Symmetry sectors of hard-core bosons on a graph of five sites and seven bonds

The bonds ⟨ij⟩ are 1–2, 1–3, 1–4, 2–5, 3–4, 3–5, 4–5. N bosons, at most one to a site, have H = Σ [V nᵢnⱼ + t(bᵢ†bⱼ + bⱼ†bᵢ)]. Enclose the lowest eigenvalue E₀, and find its symmetry, for
  (a) N = 2; t = 3; V = 1
  (b) N = 2; t = 2; V = 3
  (c) N = 2; t = 1; V = −1
  (d) N = 2; t = 1; V = 2 on 1–2, 2–5 and −4 elsewhere

Bounds are rounded outwards (lower ones down, upper ones up), and the distance from E₀ to the levels of any other sector is rounded down.

(a) Split the 10 states by their signs under the site swap (1 5)(3 4) and the site swap (1 5). In a sector, the amplitudes of a few configurations fix the rest, and each row below gives Hψ at one of them.

Sector (+ +), on 11000, 10100, 10001, 01100, 00110: [[1, 0, 3, 6, 0], [0, 4, 3, 3, 3], [6, 12, 0, 0, 0], [6, 6, 0, 3, 0], [0, 12, 0, 0, 1]]. Its characteristic polynomial is x⁵ − 9x⁴ − 117x³ + 653x² + 1416x − 1944 = (x − 1)(x⁴ − 8x³ − 125x² + 528x + 1944). At x = −9.25 − u, x⁴ − 8x³ − 125x² + 528x + 1944 is u⁴ + 45u³ + 610.375u² + 2378.8125u + 17.25…, which has no zero for u ≥ 0, and at x = −9.24 it has the other sign, about −6.47. The factor x − 1 vanishes at 1. So the lowest root lies between −9.25 and −9.24.

Sector (+ −), on 10100: one level, −2.

Sector (− +), on 10100, 01100: [[−2, 3], [6, −3]]. Each diagonal entry, less the sizes of the rest of its row, gives the start of a Gershgorin disc: −5, −9. So no level is below −9.

Sector (− −), on 11000, 10100: [[1, 0], [0, 4]]. Gershgorin's discs start at 1, 4. So no level is below 1.

So −9.25 ≤ E₀ ≤ −9.24, in sector (+ +). Every level of the other sectors is at least 0.24 higher.

(b) Split the 10 states by their signs under the site swap (1 5)(3 4) and the site swap (1 5).

Sector (+ +), on 11000, 10100, 10001, 01100, 00110: [[3, 0, 2, 4, 0], [0, 5, 2, 2, 2], [4, 8, 0, 0, 0], [4, 4, 0, 2, 0], [0, 8, 0, 0, 3]]. Its polynomial is x⁵ − 13x⁴ − 3x³ + 341x² − 454x + 80 = (x + 5)(x⁴ − 18x³ + 87x² − 94x + 16). At x = −u, x⁴ − 18x³ + 87x² − 94x + 16 is u⁴ + 18u³ + 87u² + 94u + 16. The lowest root is −5.

Sector (+ −), on 10100: one level, 1.

Sector (− +), on 10100, 01100: [[1, 2], [4, −2]]. Its polynomial is x² + x − 10. The lowest root is −1/2 − √41/2 ≈ −3.7016.

Sector (− −), on 11000, 10100: [[3, 0], [0, 5]]. Gershgorin's discs start at 3, 5. So no level is below 3.

So E₀ = −5, in sector (+ +). Every level of the other sectors is at least 1.29 higher.

(c) Split the 10 states by their signs under the site swap (1 5)(3 4) and the site swap (1 5).

Sector (+ +), on 11000, 10100, 10001, 01100, 00110: [[−1, 0, 1, 2, 0], [0, 0, 1, 1, 1], [2, 4, 0, 0, 0], [2, 2, 0, 1, 0], [0, 4, 0, 0, −1]]. Its polynomial is x⁵ + x⁴ − 17x³ − 13x² + 36x = x(x⁴ + x³ − 17x² − 13x + 36). At x = −3.9 − u, x⁴ + x³ − 17x² − 13x + 36 is u⁴ + 14.6u³ + 62.56u² + 72.046u + 0.1551, and at x = −3.89 it is about −0.56. The factor x vanishes at 0. So the lowest root lies between −3.9 and −3.89.

Sector (+ −), on 10100: one level, −2.

Sector (− +), on 10100, 01100: [[−2, 1], [2, −1]]. Gershgorin's discs start at −3, −3. So no level is below −3.

Sector (− −), on 11000, 10100: [[−1, 0], [0, 0]]. Gershgorin's discs start at −1, 0. So no level is below −1.

So −3.9 ≤ E₀ ≤ −3.89, in sector (+ +). Every level of the other sectors is at least 0.89 higher.

(d) Split the 10 states by their signs under the site swap (1 5)(3 4) and the site swap (1 5).

Sector (+ +), on 11000, 10100, 10001, 01100, 00110: [[2, 0, 1, 2, 0], [0, −3, 1, 1, 1], [2, 4, 0, 0, 0], [2, 2, 0, 1, 0], [0, 4, 0, 0, −4]]. Its polynomial is x⁵ + 4x⁴ − 23x³ − 58x² + 42x = x(x⁴ + 4x³ − 23x² − 58x + 42). At x = −6.03 − u, x⁴ + 4x³ − 23x² − 58x + 42 is u⁴ + 20.12u³ + 122.8054u² + 221.31…u + 0.529…, and at x = −6.02 it is about −1.67. The factor x vanishes at 0. So the lowest root lies between −6.03 and −6.02.

Sector (+ −), on 10100: one level, −5.

Sector (− +), on 10100, 01100: [[−5, 1], [2, −1]]. Gershgorin's discs start at −6, −3. So no level is below −6.

Sector (− −), on 11000, 10100: [[2, 0], [0, −3]]. Gershgorin's discs start at 2, −3. So no level is below −3.

So −6.03 ≤ E₀ ≤ −6.02, in sector (+ +). Every level of the other sectors is at least 0.02 higher.